Moment hierarchy for the spin-1/2 XXZ model on the J₁–J₂ kagome lattice, J = (1, 0.8), Δ = −0.25

Spins 1/2 with Pauli matrices X, Y, Z sit on the infinite J₁–J₂ kagome lattice. Its 2D cell has three sites (A1 to A3), and A2(1,−1) is A2 shifted by (1,−1) cells. Each cell's twelve bonds form two symmetry classes:
class 1, J₁ = 1: A1–A2, A1–A2(1,−1), A1–A3, A1–A3(0,−1), A2–A3, A2–A3(−1,0) (first neighbours, making a connected net)
class 2, J₂ = 0.8: A1–A2(1,0), A1–A2(0,−1), A1–A3(−1,0), A1–A3(1,−1), A2–A3(0,−1), A2–A3(−1,1) (second neighbours, making separate nets)
H = Σ J (XᵢXⱼ + YᵢYⱼ + Δ ZᵢZⱼ) counts each bond once, with Δ = −0.25. Bound the ground-state energy per site, e.

Bounds and proved ranges are rounded outwards (lower ends down, upper ends up), and a tiny safety margin can shift even round values. Gaps and percentages come from the printed numbers.

Let t₁, t₂ be the means of ⟨XX + YY⟩ over each class and z₁, z₂ those of ⟨ZZ⟩ over each class. Then e = 2t₁ + 1.6 t₂ − 0.5 z₁ − 0.4 z₂. Averaged over spin rotations about z, a bond has ⟨XX⟩ = ⟨YY⟩ = t/2. One bond splits into blocks with ZZ = −1 and 1, with levels −1.75, 2.25, −0.25 in class 1; −1.4, 1.8, −0.2 in class 2. Term by term, e ≥ −2 × 1.75 − 2 × 1.4 = −6.3000.

Any state bounds e from above. These repeat a unit along the given cell vectors, perhaps with commuting or disjoint gates on top, so that interval arithmetic can evaluate them on the infinite lattice.
optimized unit | repeated by | e ≤
three unentangled spins | (1,0) (0,1) | −1.8 + 10⁻⁶
three spins with 12 commuting gates exp(−iθSᶻSᶻ), one a bond, in local axes | (1,0) (0,1) | −1.8227
one 15-site cluster | (2,−3) (1,1) | −1.8167
one 15-site cluster joined by three 4-site and one 3-site gate | (2,−3) (1,1) | −1.8239

The matrix ⟨P†Q⟩ over any list of operators is positive semidefinite in every state. A ground state averaged over symmetries keeps its energy, so entries can be equated under translations and 12 point operations, and many vanish or coincide by spin symmetries and time reversal. Optimizing over the remaining entries, or moments, is a semidefinite program, whose dual certificate is verified in interval arithmetic. The list is centred on A1, with 1 included, and reach is the sum of an operator's sites' distances from the centre, in bonds. For example, with A1, A2, A2(1,0), A3 as sites 0 to 3, the matrix's real part includes
P \ Q | X₀ | X₁ | X₂ | iZ₀Y₂ | iZ₀Y₃
X₀ | 1 | (1/2)t₁ | (1/2)t₂ | (1/2)t₂ | (1/2)t₁
X₁ | (1/2)t₁ | 1 | ⟨X₁X₂⟩ | 0 | 0
X₂ | (1/2)t₂ | ⟨X₁X₂⟩ | 1 | −z₂ | 0
iZ₀Y₂ | (1/2)t₂ | 0 | −z₂ | 1 | (1/2)t₁
iZ₀Y₃ | (1/2)t₁ | 0 | 0 | (1/2)t₁ | 1

rung | operators added (how many) | moments | e ≥ | relative gap to −1.8239 | uncertified t₁, t₂, z₁, z₂ | seconds
1 | X, Y, Z to reach 1 (27); H's own bond strings to reach 1 (24) | 14 | −2.5876 | 42% | −0.75, −0.75, −0.12, −0.12 | <0.1
2 | X, Y, Z to reach 3 (201); H's own bond strings to reach 2 (54) | 203 | −2.0684 | 13% | −0.65, −0.65, −0.30, −0.30 | 0.1
3 | other Pauli strings on bonds to reach 1 (48) | 203 | −1.9531 | 7.1% | −0.59, −0.58, −0.17, −0.17 | 0.1
4 | products of spins two steps apart to reach 2 (360) | 1376 | −1.9307 | 5.9% | −0.58, −0.57, −0.15, −0.14 | 2
5 | X, Y, Z to reach 6 (771); H's own bond strings to reach 4 (270); other Pauli strings on bonds to reach 4 (540) | 5861 | −1.9229 | 5.4% | −0.57, −0.57, −0.14, −0.13 | 69

Starting from rung 4's −1.9307, each group of operators is either dropped or extended by one shell, and the extensions' gains were used to choose rung 5:
operators | e ≥ if dropped | next reach (how many) | moments | e ≥ if extended
X, Y, Z | −1.9390 | 4 (351) | 1446 | −1.9263
H's own bond strings | −2.0386 | 3 (162) | 2206 | −1.9302
other Pauli strings on bonds | −1.9363 | 2 (108) | 1475 | −1.9302
products of spins two steps apart | −1.9531 | not run | – | –
Dropping H's own bond strings costs most, 0.1079 or 101% of that rung's gap. Of the extensions that were run, that of X, Y, Z gains most, 0.0044 or 4.1% of that rung's gap. Adding other Pauli strings on bonds gained 0.1153 at first, but only 0.0056 of that is lost by dropping them now.

Rung 5 raises the −6.3000 found by hand to −1.9229, with a separate certificate that isn't printed. So −1.9229 ≤ e ≤ −1.8239, which is 0.0239 to 0.1229 below the unentangled state's −1.8. Diagonalizing 12 sites with periods (2,0) (0,2) gives an uncertified −1.8897. Minimizing and maximizing a mean under rung 4 and e ≤ −1.8239 bounds it too.
symmetry-averaged mean | rung 5, uncertified | best trial state | proved range
t₁ | −0.571 | −0.526 | −0.626 to −0.457
t₂ | −0.565 | −0.509 | −0.620 to −0.419
z₁ | −0.142 | −0.059 | not run
z₂ | −0.131 | −0.033 | −0.239 to 0.108
XX on A1–A1(1,0) (2 steps) | 0.413 | not run | 0.275 to 0.614
XX on A1–A1(0,1) (2 steps) | 0.388 | not run | 0.188 to 0.560
XX on A1–A1(1,−2) (3 steps) | 0.319 | not run | −0.384 to 0.699
XX on A1–A2(2,0) (3 steps) | −0.190 | not run | not run
XX on A1–A3(0,2) (4 steps) | −0.149 | not run | not run

At other values of Δ, rung 4 and a state with commuting gates, its repeating unit and angles chosen afresh for each row, give these bounds, beside the rung's uncertified means:
Δ | e ≥ | e ≤ | relative gap | t₁ | t₂ | z₁ | z₂ | XX on A1–A1(1,0)
−0.85 | −3.0601 | −3.0599 | 0.0065% | 0.00 | 0.00 | 1.00 | 1.00 | 0.00
−0.65 | −2.3401 | −2.3399 | 0.0085% | 0.00 | 0.00 | 1.00 | 1.00 | 0.00
−0.45 | −1.8262 | −1.8010 | 1.4% | −0.57 | −0.57 | −0.15 | −0.14 | 0.41
−0.05 | −2.0353 | −1.8658 | 9.1% | −0.58 | −0.57 | −0.15 | −0.14 | 0.41
0.15 | −2.1399 | −1.9239 | 11% | −0.58 | −0.57 | −0.15 | −0.14 | 0.41
0.55 | −2.3493 | −2.0699 | 13% | −0.58 | −0.56 | −0.16 | −0.14 | 0.41